Casimir inequalities for a spin-(½, ½, 3/2) Heisenberg strip with three sites, one triangle and one square per cell

Each cell n ∈ ℤ has spins aₙ, bₙ and cₙ of lengths ½, ½ and 3/2 (ħ = 1), and

H = Σₙ [−aₙ·bₙ + aₙ·cₙ + cₙ·aₙ₊₁ − aₙ·aₙ₊₁ + 4 bₙ·bₙ₊₁].

Bound the ground-state energy per cell, e, in exact rationals by adding angular momenta.

Bounds and percentage ranges are rounded outwards (lower ends down, upper ends up), but a fraction's decimal after ≈ is rounded to the nearest. The gap and percentages come from the printed bounds.

Averaged over n, let x = ⟨aₙ·bₙ⟩, y = ⟨aₙ·cₙ + cₙ·aₙ₊₁⟩/2, z = ⟨aₙ·aₙ₊₁⟩ and u = ⟨bₙ·bₙ₊₁⟩, so that e = −x + 2y − z + 4u. A block here is two groups of spins, with one coupling inside each and one between them. The pairs in a group of total length A add up to [A(A + 1) − Σs(s + 1)]/2, and groups of lengths A ≥ B have a scalar product in [−B(A + 1), AB]. A block's lowest level, averaged over its images under the lattice's symmetries, is a linear inequality on the means, and a linear program combines these.

Single bonds give x ≤ 1/4, y ≥ −5/4, z ≤ 1/4 and u ≥ −3/4, so e ≥ −1/4 − 5/2 − 1/4 − 3 = −6.

Blocks of three spins:
- a₂·(c₁ + c₂) ≥ −½×(3 + 1), so y ≥ −1 (the last optimum had −5/4).
- b₂·(b₁ + b₃) ≥ −½×(1 + 1), so u ≥ −1/2 (was −3/4).
Then e = −x + 2y − z + 4u ≥ −1/4 − 2 − 1/4 − 2 = −9/2 = −4.5. An optimal point is x = 1/4, y = −1, z = 1/4, u = −1/2. Such blocks of four, five or six gain nothing in x, y, z and u alone.

Bring in the uncoupled p = ⟨aₙ·bₙ₊₁ + bₙ·aₙ₊₁⟩/2, which must cancel in the end:
- With b₁ + a₂ of length 0 or 1, −2 a₁·(b₁ + a₂) + b₁·a₂ is at least 0 − 3/4 = −3/4 or −1 + 1/4 = −3/4, so −2x − 2z + p ≥ −3/4.
- With b₁ + b₂ of length 0 or 1, −2 a₂·(b₁ + b₂) + b₁·b₂ is at least 0 − 3/4 = −3/4 or −1 + 1/4 = −3/4, so −2x + u − 2p ≥ −3/4.
Then e = (1/3)(−2x − 2z + p) + (1/6)(−2x + u − 2p) + 2y − (1/3)z + (23/6)u ≥ −1/4 − 1/8 − 2 − 1/12 − 23/12 = −35/8 = −4.375. An optimal point is x = 1/8, y = −1, z = 1/4, u = −1/2, p = 0.

Bring in the uncoupled q = ⟨aₙ·aₙ₊₂⟩, which must cancel in the end:
- With a₁ + b₂ + a₃ of length ½ or 3/2, −3 a₂·(a₁ + b₂ + a₃) + a₁·b₂ + a₁·a₃ + b₂·a₃ is at least −3/4 − 3/4 = −3/2 or −9/4 + 3/4 = −3/2, so −3x − 6z + 2p + q ≥ −3/2.
- a₁·a₃ ≤ ½×½, so q ≤ 1/4.
Then e = (1/8)(−2x − 2z + p) + (1/8)(−3x − 6z + 2p + q) + (3/16)(−2x + u − 2p) + 2y + (61/16)u − (1/8)q ≥ −3/32 − 3/16 − 9/64 − 2 − 61/32 − 1/32 = −279/64 ≈ −4.3594. An optimal point is x = 5/32, y = −1, z = 13/64, u = −1/2, p = −1/32, q = 1/4.

All two-group blocks of up to six among seven consecutive spins (ordered a₁, b₁, c₁, a₂, …), with 13 unknowns, give e ≥ −4.3514 from 11 inequalities, a separate certificate that is not printed. The uncoupled p and q were picked with hindsight, by trying subsets of the means in this program's certificate.

From above, take products of blocks in which two groups at full length are coupled to their least total spin. The projection theorem gives the moments, and a bond between blocks has their product. Periods of 1, 2 and 3 cells were searched.
- Single spins, repeated every two cells: point a₁, b₁, a₂ up and c₁, b₂, c₂ down. Then x = (1/4 − 1/4)/2 = 0, y = −3/4, z = 1/4 and u = −1/4, so e ≤ −11/4 = −2.75.
- Pairs, repeated every two cells: couple b₁ with b₂ to a singlet, so that ⟨b₁·b₂⟩ = −3/4; point a₁, a₂ up and c₁, c₂ down. Then x = 0, y = −3/4, z = 1/4 and u = (−3/4 + 0)/2 = −3/8, so e ≤ −13/4 = −3.25.
- Up to five spins, repeated every two cells: couple b₁ with b₂ to a singlet, so that ⟨b₁·b₂⟩ = −3/4; couple c₁ + c₂ (spin 3) with a₂ + a₃ (spin 1) to total spin 2, pointing up, so that, for example, ⟨c₁·a₂⟩ = −1, ⟨cᶻ₁⟩ = 4/3 and ⟨aᶻ₂⟩ = −1/3. Then x = 0, y = (−3×1 − 4/9)/4 = −31/36, z = (1/9 + 1/4)/2 = 13/72 and u = (−3/4 + 0)/2 = −3/8, so e ≤ −245/72 ≈ −3.4028.

Numerically, locally translation-invariant density matrices on 9 spins certify e ≥ −4.203 (2 s for the best cluster tried), and a matrix-product state of bond dimension 32 certifies e ≤ −3.960 (3 s). The gap between the rational bounds −4.3514 (from all two-group blocks) and −245/72 is 0.949, about 24% of |e| ≈ 3.960. By the numerical bounds, the rational lower bound's own error is 15 to 42% of that gap.

The matrix-product state has x = 0.032, y = −0.977, z = 0.210, u = −0.441, p = −0.011 and q = 0.162 (uncertified). Its excess over −279/64, which includes its own error, is the sum of each inequality's slack times its multiplier:

inequality | slack | multiplier | product
−2x − 2z + p ≥ −3/4 | 0.255 | 1/8 | 0.032
−3x − 6z + 2p + q ≥ −3/2 | 0.284 | 1/8 | 0.036
−2x + u − 2p ≥ −3/4 | 0.267 | 3/16 | 0.050
y ≥ −1 | 0.023 | 2 | 0.046
u ≥ −1/2 | 0.059 | 61/16 | 0.225
q ≤ 1/4 | 0.088 | 1/8 | 0.011

These products, from the rounded means, add up to 0.400.